Spectral gap of a quantum graph with eleven vertices and 16 wires

The wires are DG, DI, GI of length 1; AB, AC, AG, AH, BE, BJ, CD, CI, EF, EG, FH, FK, HI of length 2. The Hamiltonian is −d²/dx², with ψ continuous and outgoing slopes that add up to zero at each vertex, so λ₁ = 0. Bound the gap λ₂. How far does it rise when two vertices are merged?

Bounds are rounded outwards (lower ones down, upper ones up). Percentages and ratios come from the printed bounds.

Cutting BJ or FK disconnects the graph, so rearrangement compares it only with an interval of the same length 29 (Nicaise): λ₂ ≥ π²/841 ≥ 0.0117.

From above, take ψ linear on each wire, with A = −2, B = 2, C = −5, D = −4, E = 3, F = 7, G = −3, H = 1, I = −4, J = 3, K = 10.

wire | ℓ | ∫ψ′² | ∫ψ | ∫ψ²
AB | 2 | 8 | 0 | 8/3
AC | 2 | 9/2 | −7 | 26
AG | 2 | 1/2 | −5 | 38/3
AH | 2 | 9/2 | −1 | 2
BE | 2 | 1/2 | 5 | 38/3
BJ | 2 | 1/2 | 5 | 38/3
CD | 2 | 1/2 | −9 | 122/3
CI | 2 | 1/2 | −9 | 122/3
DG | 1 | 1 | −7/2 | 37/3
DI | 1 | 0 | −4 | 16
EF | 2 | 8 | 10 | 158/3
EG | 2 | 18 | 0 | 6
FH | 2 | 18 | 8 | 38
FK | 2 | 9/2 | 17 | 146
GI | 1 | 1 | −7/2 | 37/3
HI | 2 | 25/2 | −3 | 26/3
all | 29 | 165/2 | 0 | 442

Its mean is zero, so λ₂ ≤ (165/2)/442 = 165/884 ≤ 0.1867.

On all such functions, ∫ψ′² − 0.18∫ψ² has the diagonal (1.52, 1.14, 1.14, 2.26, 1.14, 1.14, 2.64, 1.14, 2.64, 0.38, 0.38) and the off-diagonals −1.03 for ℓ = 1 and −0.56 for ℓ = 2. Of its pivots 1.52, 0.934, 0.888, 1.91, 0.784, 0.740, 0.417, −2.68, 6.41, 0.063, 0.018, one is negative, so these functions' gap exceeds 0.18. The rest of a general ψ vanishes at the vertices, adds its energy without a cross term, and costs at least π²/4. By Cauchy–Schwarz, 1/λ₂ ≤ 1/0.18 + 4/π², so λ₂ ≥ 0.1677. Dividing the wires into equal elements, the same two arguments give:

length | nodes | lower | upper | width/upper | time
1 | 24 | 0.1744 | 0.1776 | 1.8% | 2 ms
1/2 | 53 | 0.17488 | 0.17567 | 0.45% | 5 ms
1/4 | 111 | 0.17499 | 0.17519 | 0.11% | 10 ms
1/8 | 227 | 0.175016 | 0.175066 | 0.029% | 40 ms

On a wire of length ℓ, a solution of energy k² is fixed by its end values, which allows an exact count. The number of levels below k² is Σ⌊kℓ/π⌋ plus the number of negative Gaussian pivots of the vertex matrix with diagonal Σ cot kℓ and off-diagonals −1/sin kℓ.

Here every kℓ is below π, so only the pivots count.

k | pivots, A to K | count
0.41836 | 3.61, 2.20, 2.09, 4.53, 1.83, 1.72, 0.686, −11.3, 13.6, 0.119, 3.2×10⁻⁶ | 1
0.41837 | 3.61, 2.20, 2.09, 4.53, 1.83, 1.72, 0.685, −11.3, 13.6, 0.119, −8.8×10⁻⁵ | 2

The count alone gives 0.1750250 ≤ λ₂ ≤ 0.1750335, and its lower bound is 15 times the first one.

Merging is one constraint, so the new gap lies between λ₂ and λ₃. The same count gives λ₃ ≤ 0.1967, and is repeated for eight of the 55 pairs, starting where the trial ψ differs most.

merged | trial ψ at its vertices | new λ₂ ≥ | new λ₂ ≤ | change of midpoint
C with K | −5, 10 | 0.19459 | 0.19460 | +11%
F with I | 7, −4 | 0.19594 | 0.19595 | +12%
B with C | 2, −5 | 0.18227 | 0.18228 | +4.1%
B with D | 2, −4 | 0.18102 | 0.18103 | +3.4%
A with J | −2, 3 | 0.17795 | 0.17796 | +1.7%
F with J | 7, 3 | 0.17623 | 0.17624 | +0.69%
C with G | −5, −3 | 0.18172 | 0.18173 | +3.8%
C with D | −5, −4 | 0.17593 | 0.17594 | +0.52%

Among these, the largest rise is 12%, for F with I.